Counting the bound states of a rounded exponential well

In the continuum in three dimensions, H = −∇² + V(r) (ħ = 1, mass ½), with V(r) = −15(1 + r)e^(−r). For E = 0, −2 and −5, limit the number N(ℓ) of levels below E with angular momentum ℓ, and the total Σ(2ℓ + 1)N(ℓ).

Limits and their constants are rounded outwards to the digits shown (lower ones down, upper ones up), before being turned into whole counts. The tables' limits and the percentages come from the printed numbers.

In t = ln r, N(ℓ) counts the levels of −d²/dt² − q below −λ², where λ = ℓ + ½ and q = r²(E − V). At E = 0, q = 15r²(1 + r)e^(−r), which peaks at r ≈ 2.7. As q ≤ 27.2 ≤ 5.5², only ℓ ≤ 4 can count (Hardy). Each nodal interval needs its own share of ∫q₊^p dt, where q₊ = max(q, 0) (Bargmann for p = 1, otherwise Glaser–Martin–Grosse–Thirring):
∫q₊ dt = 45, times 1/2, gives N ≤ 22.50/λ
∫q₊² dt = 3375/4 = 843.75, times 3/16, gives N ≤ 158.3/λ³
∫q₊⁴ dt = 28560853125/65536 ≈ 435800, times 945/8192, gives N ≤ 50280/λ⁷
∫√q₊ dt ≈ 12.825, times 2/π, gives N ≤ 8.17, as V is monotonic (Calogero–Cohn)
Solvable wells in t, with y ∝ r^b, give both limits. Pöschl and Teller's c + Ay/(1 + y)² has ⌈(√(A + b²/4) − 2√(λ² − c))/b − ½⌉ levels. A negative count means none. Interval arithmetic proves:
(a) Aimed at ℓ = 3, y = (r/2.6)^(5/4) allows q ≥ −47.84 + 296y/(1 + y)², so N ≥ ⌈13.272 − 8√(λ² + 47.84)/5⌉.
(b) Aimed at ℓ = 0, y = (r/2.2)² allows q ≥ −4.08 + 104y/(1 + y)², so N ≥ ⌈4.623 − √(λ² + 4.08)⌉.
(c) Aimed at ℓ = 3, y = (r/2.6)^(5/2) allows q ≤ 3.36 + 100y/(1 + y)², so N ≤ ⌈3.532 − 4√(λ² − 3.36)/5⌉ for λ² > 3.36.
(d) Aimed at ℓ = 0, y = (r/2.5)² allows q ≤ 112y/(1 + y)², so N ≤ ⌈4.816 − λ⌉.
The table has the three integral limits that depend on λ, which are to be rounded down, and the lettered ones, which are to be rounded up. Then come the range that all the limits prove, Calogero and Cohn's included, and the true N from a validated node count.
ℓ | p=1 | p=2 | p=4 | (a) | (b) | (c) | (d) | proved | N
0 | 45.0 | 1270 | 6440000 | 2.17 | 2.54 | none | 4.32 | 3–5 | 4
1 | 15.0 | 46.91 | 2950 | 1.94 | 2.10 | none | 3.32 | 3–4 | 3
2 | 9.00 | 10.2 | 82.4 | 1.50 | 1.40 | 2.18 | 2.32 | 2–3 | 2
3 | 6.43 | 3.70 | 7.82 | 0.86 | 0.58 | 1.15 | 1.32 | 1–2 | 2
4 | 5.00 | 1.74 | 1.35 | 0.06 | −0.31 | 0.25 | 0.32 | 1 | 1
The total, 46, is bracketed by 3 + 9 + 10 + 7 + 9 = 38 and 5 + 12 + 15 + 14 + 9 = 55. For ℓ ≤ 4, Bargmann alone allows 222, and all the integrals 102. Numerically, as λ rises from ½, N drops at λ ≈ 0.981, 2.288, 3.509 and 4.672. These have Σλ ≈ 11.450 and Σλ³ ≈ 158.11, which are 51% and 99.9% of their Lieb–Thirring limits, 22.50 and 158.3.

At E = −2, q = 15r²(1 + r)e^(−r) − 2r², which peaks at r ≈ 2.0 and vanishes at 3.52. As q ≤ 16.37 ≤ 4.5², only ℓ ≤ 3 can count. The integrals are about 21.088, 239.50, 45075 and 7.7494, so N ≤ 10.55/λ, 44.91/λ³, 5200/λ⁷ and 4.94.
Morse's c + A(2y − y²) has ⌈(√A − √(λ² − c))/|b| − ½⌉ levels.
(a) Aimed at ℓ = 2, y = r/2 allows q ≥ −12.13 + 28(2y − y²), so N ≥ ⌈4.791 − √(λ² + 12.13)⌉.
(b) Aimed at ℓ = 0, y = (r/2.1)^(3/2) allows q ≥ −0.62 + 16(2y − y²), so N ≥ ⌈13/6 − 2√(λ² + 0.62)/3⌉.
(c) Aimed at ℓ = 2, y = (r/1.8)³ allows q ≤ 1.88 + 64y/(1 + y)², so N ≤ ⌈2.214 − 2√(λ² − 1.88)/3⌉ for λ² > 1.88.
(d) Aimed at ℓ = 0, y = (r/1.7)^(5/2) allows q ≤ 0.21 + 72y/(1 + y)², so N ≤ ⌈2.931 − 4√(λ² − 0.21)/5⌉.
ℓ | p=1 | p=2 | p=4 | (a) | (b) | (c) | (d) | proved | N
0 | 21.1 | 360 | 666000 | 1.27 | 1.54 | none | 2.78 | 2–3 | 2
1 | 7.04 | 13.4 | 305 | 0.99 | 1.03 | 1.81 | 1.79 | 2 | 2
2 | 4.22 | 2.88 | 8.52 | 0.50 | 0.41 | 0.83 | 0.97 | 1 | 1
3 | 3.02 | 1.05 | 0.81 | −0.15 | −0.23 | 0.07 | 0.16 | 0 | 0
The total, 13, is bracketed by 2 + 6 + 5 = 13 and 3 + 6 + 5 = 14.

At E = −5, q = 15r²(1 + r)e^(−r) − 5r², which peaks at r ≈ 1.4 and vanishes at 2.29. As q ≤ 7.62 ≤ 3.5², only ℓ ≤ 2 can count. The integrals are about 8.9315, 46.558, 1881.7 and 4.9053, so N ≤ 4.466/λ, 8.730/λ³, 217.1/λ⁷ and 3.13.
(a) Aimed at ℓ = 0, y = (r/1.4)^(3/2) allows q ≥ −0.59 + 7.2(2y − y²), so N ≥ ⌈1.288 − 2√(λ² + 0.59)/3⌉.
(b) Aimed at ℓ = 2, y = r/1.4 allows q ≤ 0.03 + 7.6(2y − y²), so N ≤ ⌈2.257 − √(λ² − 0.03)⌉.
(c) Aimed at ℓ = 0, y = (r/1.3)^(5/2) allows q ≤ 0.12 + 31.2y/(1 + y)², so N ≤ ⌈1.790 − 4√(λ² − 0.12)/5⌉.
ℓ | p=1 | p=2 | p=4 | (a) | (b) | (c) | proved | N
0 | 8.94 | 69.9 | 27800 | 0.67 | 1.79 | 1.51 | 1–2 | 1
1 | 2.98 | 2.59 | 12.8 | 0.16 | 0.77 | 0.63 | 1 | 1
2 | 1.79 | 0.56 | 0.36 | −0.46 | −0.23 | −0.19 | 0 | 0
The total, 4, is bracketed by 1 + 3 = 4 and 2 + 3 = 5.